A sum of squares for the Ising model in a tilted field on an infinite chain with third-neighbour bonds

Each site has a spin ½ with Pauli matrices X, Y, Z, and a string is a product of these. H is the sum of h over all shifts of the site numbers. Enclose the ground-state energy per site, e₀, for
  (a) h = 4Z₁Z₂ + 4Z₁Z₄ − 2X₁ − Z₁
  (b) h = 2Z₁Z₂ + 2Z₁Z₄ − 5X₁ − Z₁
  (c) h = Z₁Z₂ + 3Z₁Z₄ − 2X₁ − 2Z₁

Bounds are rounded outwards (lower ones down, upper ones up). Unless stated otherwise, percentages come from the rounded numbers as printed.

(a) Giving each term its own lowest eigenvalue, e₀ ≥ −11. The aim is to write the energy as a constant plus squares A†A, whose means cannot be negative. H is unchanged by shifts. Average the ground state over them, and write ≃ between operators that then have equal means. In A†A, two strings with real coefficients leave a cross term only if they commute, and a relative factor i reverses that. Take
  A₁ = 15 + 7Z₁Z₄ + 8Z₃Z₄ − 4X₄ − Z₄
    A₁² = 355 + 210Z₁Z₄ + 240Z₃Z₄ − 120X₄ − 30Z₄ + 112Z₁Z₃ − 14Z₁ − 16Z₃ ≃ 355 + 210Z₁Z₄ + 240Z₁Z₂ − 120X₁ − 60Z₁ + 112Z₁Z₃
Let W = A₁², and compare it with the energy term by term:
operator | coefficient in W | in 60h
Z₁Z₂ | 240 | 240
Z₁Z₄ | 210 | 240
X₁ | −120 | −120
Z₁ | −60 | −60
Z₁Z₃ | 112 | 0
1 | 355 | 0
So 60h ≃ W − 355 + 30Z₁Z₄ − 112Z₁Z₃. As ⟨W⟩ ≥ 0 and no string's mean exceeds 1 in size, e₀ ≥ (−355 − 30 − 112)/60 = −497/60 ≥ −8.2834.

For an upper bound, take the uniform mixture with Z₁Z₂ = Z₂Z₃ = −1, repeated every two sites. Only products of the fixed strings have nonzero means, so ⟨Z₁Z₄⟩ = ⟨Z₂Z₅⟩ = −1, ⟨X₁⟩ = ⟨Z₁⟩ = ⟨X₂⟩ = ⟨Z₂⟩ = 0. The terms of h and of its shift by 1 give e₀ ≤ [4·(−1) + 4·(−1) + 4·(−1) + 4·(−1)]/2 = −8.

Hence −8.2834 ≤ e₀ ≤ −8, a gap of 3.5% of the trial energy's depth below the spectrum's mean (at 0). A ring of 12 sites gives −8.126 (uncertified).

(b) Term by term, e₀ ≥ −10. Average as before. Take
  A₁ = 9 + 3Z₁Z₄ + 2Z₃Z₄ + 2Z₄Z₅ − 7X₄ − Z₄ − Z₂Z₄
    A₁² = 149 + 54Z₁Z₄ + 36Z₃Z₄ + 36Z₄Z₅ − 126X₄ − 18Z₄ − 18Z₂Z₄ + 12Z₁Z₃ + 12Z₁Z₅ − 6Z₁ − 6Z₁Z₂ + 8Z₃Z₅ − 4Z₃ − 4Z₂Z₃ − 4Z₅ − 4Z₂Z₅ + 2Z₂ ≃ 149 + 50Z₁Z₄ + 62Z₁Z₂ − 126X₁ − 30Z₁ + 2Z₁Z₃ + 12Z₁Z₅
  A₂ = 6 + Z₁Z₂ + 2Z₁Z₄ − 4X₁ − Z₁Z₃ − 2Z₁Z₅
    A₂² = 62 + 12Z₁Z₂ + 24Z₁Z₄ − 48X₁ − 12Z₁Z₃ − 24Z₁Z₅ + 4Z₂Z₄ − 2Z₂Z₃ − 4Z₂Z₅ − 4Z₃Z₄ − 8Z₄Z₅ + 4Z₃Z₅ ≃ 62 − 2Z₁Z₂ + 20Z₁Z₄ − 48X₁ − 4Z₁Z₃ − 24Z₁Z₅
Let W = 2A₁² + A₂²:
operator | in W | in 60h
Z₁Z₂ | 2·62 − 2 = 122 | 120
Z₁Z₄ | 2·50 + 20 = 120 | 120
X₁ | 2·(−126) − 48 = −300 | −300
Z₁ | 2·(−30) = −60 | −60
Z₁Z₃ | 2·2 − 4 = 0 | 0
Z₁Z₅ | 2·12 − 24 = 0 | 0
1 | 2·149 + 62 = 360 | 0
So 60h ≃ W − 360 − 2Z₁Z₂. Thus e₀ ≥ (−360 − 2)/60 = −181/30 ≥ −6.0334.

For an upper bound, take these blocks side by side (unnormalized, with Z = 1 on ↑), repeated every two sites:
  2|↑⟩ + 5|↓⟩ on site 1, with ⟨X₁⟩ = 20/29, ⟨Z₁⟩ = −21/29
  3|↑⟩ + |↓⟩ on site 2, with ⟨X₂⟩ = 3/5, ⟨Z₂⟩ = 4/5
A term's mean is the product of its parts' means in the blocks. The terms of h and of its shift by 1 give e₀ ≤ [2·(−21/29)·(4/5) + 2·(−21/29)·(4/5) − 5·(20/29) + 21/29 + 2·(4/5)·(−21/29) + 2·(4/5)·(−21/29) − 5·(3/5) − 4/5]/2 = −809/145 ≤ −5.5793.

Hence −6.0334 ≤ e₀ ≤ −5.5793, a gap of 8.1% of the trial energy's depth below the spectrum's mean (at 0). A ring of 12 sites gives −5.675. Of the unrounded lower bound's slack in that ring, in shares rounded to add up, the squares in turn hold 61%, 25%, and the leftover terms 14%.

(c) Term by term, e₀ ≥ −8. Average as before. Take
  A₁ = Z₁Z₂ − 8Z₁Z₄ − X₁ + iY₄ + 4iZ₁Y₄ − 3Z₁Z₃ − 3Z₁Z₅
    A₁†A₁ = 101 − 16Z₂Z₄ − 6Z₂Z₃ − 6Z₂Z₅ − 16Z₁X₄ − 64X₄ + 48Z₃Z₄ + 48Z₄Z₅ − 8Y₁Y₄ + 8Z₁ + 18Z₃Z₅ ≃ 101 + 2Z₁Z₃ + 90Z₁Z₂ − 6Z₁Z₄ − 16Z₁X₄ − 64X₁ − 8Y₁Y₄ + 8Z₁
  A₂ = 12 + 11Z₁Z₄ − 2Z₁ − 4X₄ − 2Z₄ − iY₁Z₄
    A₂†A₂ = 290 + 272Z₁Z₄ − 92Z₁ − 96X₄ − 92Z₄ − 22X₁ + 16Z₁X₄ + 4X₁Z₄ + 8Y₁Y₄ ≃ 290 + 272Z₁Z₄ − 184Z₁ − 118X₁ + 16Z₁X₄ + 4X₁Z₄ + 8Y₁Y₄
Let W = A₁†A₁ + A₂†A₂:
operator | in W | in 90h
Z₁Z₂ | 90 | 90
Z₁Z₄ | −6 + 272 = 266 | 270
X₁ | −64 − 118 = −182 | −180
Z₁ | 8 − 184 = −176 | −180
Z₁Z₃ | 2 | 0
Z₁X₄ | −16 + 16 = 0 | 0
Y₁Y₄ | −8 + 8 = 0 | 0
X₁Z₄ | 4 | 0
1 | 101 + 290 = 391 | 0
So 90h ≃ W − 391 + 4Z₁Z₄ + 2X₁ − 4Z₁ − 2Z₁Z₃ − 4X₁Z₄. Thus e₀ ≥ (−391 − 4 − 2 − 4 − 2 − 4)/90 = −407/90 ≥ −4.5223.

For an upper bound, take these blocks side by side, repeated every two sites:
  |↑⟩ + 6|↓⟩ on site 1, with ⟨X₁⟩ = 12/37, ⟨Z₁⟩ = −35/37
  7|↑⟩ + |↓⟩ on site 2, with ⟨X₂⟩ = 7/25, ⟨Z₂⟩ = 24/25
The terms of h and of its shift by 1 give e₀ ≤ [(−35/37)·(24/25) + 3·(−35/37)·(24/25) − 2·(12/37) − 2·(−35/37) + (24/25)·(−35/37) + 3·(24/25)·(−35/37) − 2·(7/25) − 2·(24/25)]/2 = −3932/925 ≤ −4.2508.

Hence −4.5223 ≤ e₀ ≤ −4.2508, a gap of 6.4% of the trial energy's depth below the spectrum's mean (at 0). A ring of 12 sites gives −4.268. The squares hold 31%, 22%, and the leftover terms 47%.